He⁺ at 0.3 bohr from a metal: a lower bound from the local energy, built term by term

An electron is kept in z > 0 by a hard wall, and is at distance b from a nucleus B of charge 2, fixed on the z axis at z = 0.3. Its distance from B's mirror image A is a. The medium behind the wall gives each charge an image of −1 times that charge. E is the ground-state energy. In atomic units, without the constant Coulomb energy between A and B,
  H = −∇²/2 + V, with V = 2/a − 2/b − 1/(4z).
A large variational calculation gives E ≈ −0.05389 (computed), and the continuum starts at −0.03125. The task is to prove a lower bound without a basis set.

The configurations are 0 ≤ a − b ≤ 0.6 ≤ a + b. Let c = (a² + b² − 0.36)/(2ab), the cosine of the angle between the directions to A and B. Also z = (a² − b²)/1.2. The lowest state is unique and has no nodes, so it is a function of a and b. With Δ = ∇²,
  |∇a|² = 1, |∇b|² = 1, ∇a·∇b = c, Δa = 2/a, Δb = 2/b.

The local energy of φ = exp(−S) is
  W = Hφ/φ = V + ΔS/2 − |∇S|²/2.
For any state ψ of this form, integration by parts gives ⟨ψ|H − W|ψ⟩ = ∫|∇ψ − ψ∇φ/φ|²/2 ≥ 0, so E ≥ inf W (Barta's inequality). Here S must be finite inside the region. It may have cusps, but no kink across a surface, which would add a delta function to W. W is concave in the coefficients of S, so optimizing them is a convex problem with one constraint for each configuration, and only a few constraints are active. Adding a multiple of f to S changes W at the rate Δf/2 − ∇S·∇f. It can raise the best bound by at most its coefficient times the sum of these rates, weighted by the active constraints' Lagrange multipliers. Limits are for ε → 0⁺. Where W diverges, the constraint is that its leading coefficient is not negative, and the rates are those of that coefficient. The rates use the printed coefficients. Multipliers and optimized values are only computed. The multipliers add up to 1, apart from those where W diverges, and negligible ones are left out. “Proved” means that W ≥ the bound, with its denominators cleared, was verified rigorously for all configurations by Bernstein subdivision. Proved bounds are rounded down, and the gaps and their percentages come from the bounds and E as printed.

Start with S = αb + βa + γ ln(a² − b²), for which
  W = (β + 2)/a + (α − 2)/b − 1/(4z) − 2γa²/(a² − b²)² − 2γb²/(a² − b²)² + 4γabc/(a² − b²)² − (β + 2γa/(a² − b²))²/2 − (α − 2γb/(a² − b²))²/2 − c(α − 2γb/(a² − b²))(β + 2γa/(a² − b²)).
With γ = −0.2, β = −0.5 and α = 2.1, E ≥ −1.48 is proved, which leaves a gap of 1.4 to the computed E.
At the optimum, the active constraints are:
  (1) a = 1/ε + 0.3 + 0.16ε, b = 1/ε + 0.3 − 0.16ε (far away): W → −α²/2 − αβ − β²/2 − 225γ²/128 − 225γ/128 − 15/32, multiplier 0.8
  (2) a = 0.5, b = 0.1 (between A and B): multiplier 0.2
Constraint (2) lies on a = 0.3 + 0.5ℓ, b = 0.3 − 0.5ℓ for some ℓ, where
  W = −γ(3 + 5ℓ)²/(18ℓ²) − γ(9 − 25ℓ²)/(9ℓ²) − γ(3 − 5ℓ)²/(18ℓ²) − 1/(2ℓ) + 10(β + 2)/(3 + 5ℓ) + 10(α − 2)/(3 − 5ℓ) − (γ(3 + 5ℓ)/(3ℓ) + γ(3 − 5ℓ)/(3ℓ) − α + β)²/2.

Each new term comes from a scan of simple ones, with constants sized from the variational wave function. Every candidate in turn is added, with all the coefficients roughly optimized, and one is picked by how much of the gap it closes, with a penalty for a long Δf. The other candidates shown are sampled afterwards, favouring those that gain, but leaving out any that beat it or nearly tie. Pairs of the candidates shown are tried too, though some may be skipped. A pair is kept only if it looks clearly better than those tried that include the term picked and have no tiny coefficient. The search also tries dropping a term that it added earlier, or changing any constant in it. These tries are reported only when they are adopted.

Round 1. About 70 candidates are tried for a term δf, including these:
  f = ab/(3 + a + b), Δf = 2a/(b(3 + a + b)) + 2b/(a(3 + a + b)) + 2c/(3 + a + b) − 2a(2 + c)/(3 + a + b)² − 2b(2 + c)/(3 + a + b)² + 4ab(1 + c)/(3 + a + b)³.
  f = ln(a² + b²), Δf = 12/(a² + b²) − 4a²/(a² + b²)² − 4b²/(a² + b²)² − 8abc/(a² + b²)².
  f = b/(2 + a), Δf = 2/(b(2 + a)) − 2b/(a(2 + a)²) − 2c/(2 + a)² + 2b/(2 + a)³.
  f = b²/(10 + b²), Δf = 6/(10 + b²) − 14b²/(10 + b²)² + 8b⁴/(10 + b²)³.
  f = (a − b)⁵, Δf = 10(a − b)⁴/a − 10(a − b)⁴/b + 40(1 − c)(a − b)³.
With all the coefficients optimized again:
  f | rates at (1), (2) | weighted sum | best δ | bound
  ab/(3 + a + b) | −0.8, 0.72 | −0.50 | −3.9 | −0.29
  ln(a² + b²) | 0, 29 | 5.8 | 0.28 | −0.41
  b/(2 + a) | 0, 2.6 | 0.52 | 6.5 | −0.22
  b²/(10 + b²) | 0, 0.23 | 0.046 | 1.9 | −1.32
  (a − b)⁵ | 0, 2.5 | 0.5 | 0.17 | −1.35
Keep b/(2 + a), so that S = αb + βa + γ ln(a² − b²) + δb/(2 + a).
With δ = 6, γ = −0.6, β = 0.4 and α = −0.3, E ≥ −0.221 is proved, which leaves a gap of 0.17.
At the optimum, the active constraints are:
  (1) a = 2.22, b = 2: multiplier 0.98
  (2) a = 2, b = 1.4 (on the axis): multiplier 0.02
  (3) a = 0.6 + ε, b = ε (at B): εW → α + 5δ/13 − 2, multiplier 0.22

Round 2. About 70 candidates are tried for a term ηf, including these:
  f = 1/(a + b), Δf = −18/(25ab(a + b)³).
  f = a/(5 + b), Δf = 2/(a(5 + b)) − 2a/(b(5 + b)²) − 2c/(5 + b)² + 2a/(5 + b)³.
  f = a/(2 + b), Δf = 2/(a(2 + b)) − 2a/(b(2 + b)²) − 2c/(2 + b)² + 2a/(2 + b)³.
One more from the sample is left out, because its weighted sum of rates is unreliable.
With all the coefficients optimized again:
  f | rates at (1), (2), (3) | weighted sum | best η | bound
  1/(a + b) | 0.061, 0.12, −2.8 | −0.55 | −0.25 | −0.147
  a/(5 + b) | −0.0029, −0.051, −0.024 | −0.0091 | −6.0 | −0.176
  a/(2 + b) | 0.0027, −0.10, −0.15 | −0.032 | −1.3 | −0.177
Keep 1/(a + b), so that S = αb + βa + γ ln(a² − b²) + δb/(2 + a) + η/(a + b).
With η = −0.2, δ = 4, γ = −0.6, β = 0.24 and α = −0.05, E ≥ −0.149 is proved, which leaves a gap of 0.095.
At the optimum, the active constraints are:
  (1) a = 2.4, b = 2.2: multiplier 0.465
  (2) a = 1/ε + 0.3 + 0.285ε, b = 1/ε + 0.3 − 0.285ε (far away): W → −α²/2 − αβ − β²/2 − 200γ²/361 − 200γ/361 − 5/19, multiplier 0.4
  (3) a = 1.8, b = 1.2 (on the axis): multiplier 0.13
  (4) a = 0.72, b = 0.12 (on the axis): multiplier 0.005

Round 3. About 60 candidates are tried for a term ζf, including these:
  f = ln(a), Δf = 1/a².
  f = ln(10 + a² − b²), Δf = −36/(25(10 + a² − b²)²).
  f = a² − b², Δf = 0.
One more from the sample is left out, because its weighted sum of rates is unreliable.
With all the coefficients optimized again:
  f | rates at (1), (2), (3), (4) | weighted sum | best ζ | bound
  ln(a) | −0.034, 0, −0.15, −0.055 | −0.036 | −0.37 | −0.141
  ln(10 + a² − b²) | 0.070, 0.062, −0.062, −0.090 | 0.049 | 1.8 | −0.091
  a² − b² | 0.83, 0.76, −0.67, −0.88 | 0.60 | 0.14 | −0.088
Keep a² − b², so that S = αb + βa + γ ln(a² − b²) + δb/(2 + a) + η/(a + b) + ζ(a² − b²).
With ζ = 0.14, η = −0.45, δ = 2, γ = −0.77, β = −0.26 and α = 0.514, E ≥ −0.09 is proved, which leaves a gap of 0.036.
At the optimum, the active constraints are:
  (1) a = 2.7, b = 2.1 (on the axis): multiplier 0.614
  (2) a = 1/ε + 0.3 + 0.42ε, b = 1/ε + 0.3 − 0.42ε (far away): W → −α²/2 − αβ − β²/2 − 25γ²/98 − 6γζ/7 − 18ζ²/25 − 25γ/98 − 5/28, multiplier 0.35
  (3) a = 0.675, b = 0.425: multiplier 0.03
  (4) a = 0.88, b = 0.28 (on the axis): multiplier 0.006

Round 4. About 60 candidates are tried for a term κf, including these:
  f = ln(a).
  f = b(a − b)², Δf = 2a²/b − 12a − 4b²/a + 18b + 4ac − 8bc.
  f = ln(0.8 − a + b), Δf = −2/(a(0.8 − a + b)) + 2/(b(0.8 − a + b)) + 2(c − 1)/(0.8 − a + b)².
  f = ab, Δf = 2a/b + 2b/a + 2c. It makes ε²W → −2κ² at a = 1/ε + 0.6, b = 1/ε, so κ = 0.
  f = a²/(100 + a²), Δf = 6/(100 + a²) − 14a²/(100 + a²)² + 8a⁴/(100 + a²)³.
With all the coefficients optimized again:
  f | rates at (1), (2), (3), (4) | weighted sum | best κ | bound
  ln(a) | −0.071, 0, 3.6, 0.20 | 0.066 | 0.21 | −0.079
  b(a − b)² | −0.23, 0, 0.83, 0.33 | −0.11 | −0.23 | −0.071
  ln(0.8 − a + b) | 0.53, 0, −7.2, 12 | 0.18 | 0.10 | −0.078
  a²/(100 + a²) | 0.0061, 0, 0.053, 0.022 | 0.0055 | 1.4 | −0.081
Keep b(a − b)², so that S = αb + βa + γ ln(a² − b²) + δb/(2 + a) + η/(a + b) + ζ(a² − b²) + κb(a − b)².
With κ = −0.24, ζ = 0.2, η = −0.5, δ = 2.67, γ = −0.876, β = 0.016 and α = 0.207, E ≥ −0.071 is proved, which leaves a gap of 0.017.
At the optimum, the active constraints are:
  (1) a = 3.24, b = 3: multiplier 0.343
  (2) a = 1/ε + 0.6, b = 1/ε (far away, on the axis): W → −0.5α² − αβ − 1.2αζ − 0.36ακ − 0.5β² − 1.2βζ − 0.36βκ − 0.72ζ² − 0.432ζκ − 0.0648κ², multiplier 0.22
  (3) a = 3.2, b = 2.7: multiplier 0.21
  (4) a = 2.9, b = 2.3 (on the axis): multiplier 0.21
  (5) a = 0.83, b = 0.23 (on the axis): multiplier 0.01
  (6) a = 0.64, b = 0.46: multiplier 0.007

Round 5. About 60 candidates are tried for a term νf, including these:
  f = ab/(30 + a + b), Δf = 2a/(b(30 + a + b)) + 2b/(a(30 + a + b)) + 2c/(30 + a + b) − 2a(2 + c)/(30 + a + b)² − 2b(2 + c)/(30 + a + b)² + 4ab(1 + c)/(30 + a + b)³.
  f = ln(0.05 + (a − b)²), Δf = 4(a − b)/(a(0.05 + (a − b)²)) − 4(a − b)/(b(0.05 + (a − b)²)) + 4(1 − c)/(0.05 + (a − b)²) + 8(a − b)²(c − 1)/(0.05 + (a − b)²)².
  f = (a − b)², Δf = 12 − 4a/b − 4b/a − 4c.
  f = ln(20 + a), Δf = 2/(a(20 + a)) − 1/(20 + a)².
With all the coefficients optimized again:
  f | rates at (1), (2), (3), (4), (5), (6) | weighted sum | best ν | bound
  ab/(30 + a + b) | 0.027, −0.19, 0.020, 0.025, 0.14, 0.053 | −0.021 | −0.16 | −0.0689
  ln(0.05 + (a − b)²) | 0.32, 0, −0.15, −0.26, −9.2, 26 | 0.11 | 0.081 | −0.0650
  (a − b)² | 0.068, 0, −0.024, −0.11, −3.8, 3.0 | −0.022 | −0.31 | −0.0659
  ln(20 + a) | 0.0031, 0, −0.0017, −0.0019, 0.034, 0.21 | 0.0021 | 1.3 | −0.0681
Keep ln(0.05 + (a − b)²), so that S = αb + βa + γ ln(a² − b²) + δb/(2 + a) + η/(a + b) + ζ(a² − b²) + κb(a − b)² + ν ln(0.05 + (a − b)²).
With ν = 0.08, κ = −0.16, ζ = 0.175, η = −0.44, δ = 2.53, γ = −0.915, β = −0.266 and α = 0.474, E ≥ −0.0652 is proved, which leaves a gap of 0.011.
At the optimum, the active constraints are:
  (1) a = 2.9, b = 2.5: multiplier 0.587
  (2) a = 1/ε + 0.6, b = 1/ε (far away, on the axis): W → −0.5α² − αβ − 1.2αζ − 0.36ακ − 0.5β² − 1.2βζ − 0.36βκ − 0.72ζ² − 0.432ζκ − 0.0648κ², multiplier 0.22
  (3) a = 1/ε + 0.3 + 0.4ε, b = 1/ε + 0.3 − 0.4ε (far away): W → −α²/2 − αβ − β²/2 − 9γ²/32 − 9γζ/10 − 18ζ²/25 − 9γ/32 − 3/16, multiplier 0.1
  (4) a = 3, b = 2.4 (on the axis): multiplier 0.08
  (5) a = 0.83, b = 0.23 (on the axis): multiplier 0.006
  (6) a = 0.68, b = 0.42: multiplier 0.006
  (7) a = 0.585, b = 0.475: multiplier 0.001

Round 6. About 55 candidates are tried for a term τf, including these:
  f = b/(20 + a), Δf = 2/(b(20 + a)) − 2b/(a(20 + a)²) − 2c/(20 + a)² + 2b/(20 + a)³.
  f = ln(10 + a² − b²).
  f = ln(0.5 + (a − b)²), Δf = 4(a − b)/(a(0.5 + (a − b)²)) − 4(a − b)/(b(0.5 + (a − b)²)) + 4(1 − c)/(0.5 + (a − b)²) + 8(a − b)²(c − 1)/(0.5 + (a − b)²)².
  f = ln(50 + a²), Δf = 6/(50 + a²) − 4a²/(50 + a²)².
With all the coefficients optimized again:
  f | best τ | bound
  b/(20 + a) | 1.8 | −0.0618
  ln(10 + a² − b²) | 0.39 | −0.0640
  ln(0.5 + (a − b)²) | no gain (meaning under about 1% of what is left to gain)
  ln(50 + a²) | 0.83 | −0.0600
Keep ln(50 + a²), so that S = αb + βa + γ ln(a² − b²) + δb/(2 + a) + η/(a + b) + ζ(a² − b²) + κb(a − b)² + ν ln(0.05 + (a − b)²) + τ ln(50 + a²).
With τ = 0.8, ν = 0.09, κ = −0.18, ζ = 0.179, η = −0.5, δ = 2.66, γ = −0.918, β = −0.325 and α = 0.446, E ≥ −0.0602 is proved, which leaves a gap of 0.0063.

In all, S = 0.446b − 0.325a − 0.918 ln(a² − b²) + 2.66b/(2 + a) − 0.5/(a + b) + 0.179(a² − b²) − 0.18b(a − b)² + 0.09 ln(0.05 + (a − b)²) + 0.8 ln(50 + a²)
gives E ≥ −0.0602. The gap is 0.44% of the first one, and 28% of the binding energy. Optimized, all the terms give −0.0600, and leaving out one that was added earlier would give:
  without b/(2 + a): −0.26
  without 1/(a + b): −0.139
  without a² − b²: −0.128
  without b(a − b)²: −0.079
  without ln(0.05 + (a − b)²): −0.0659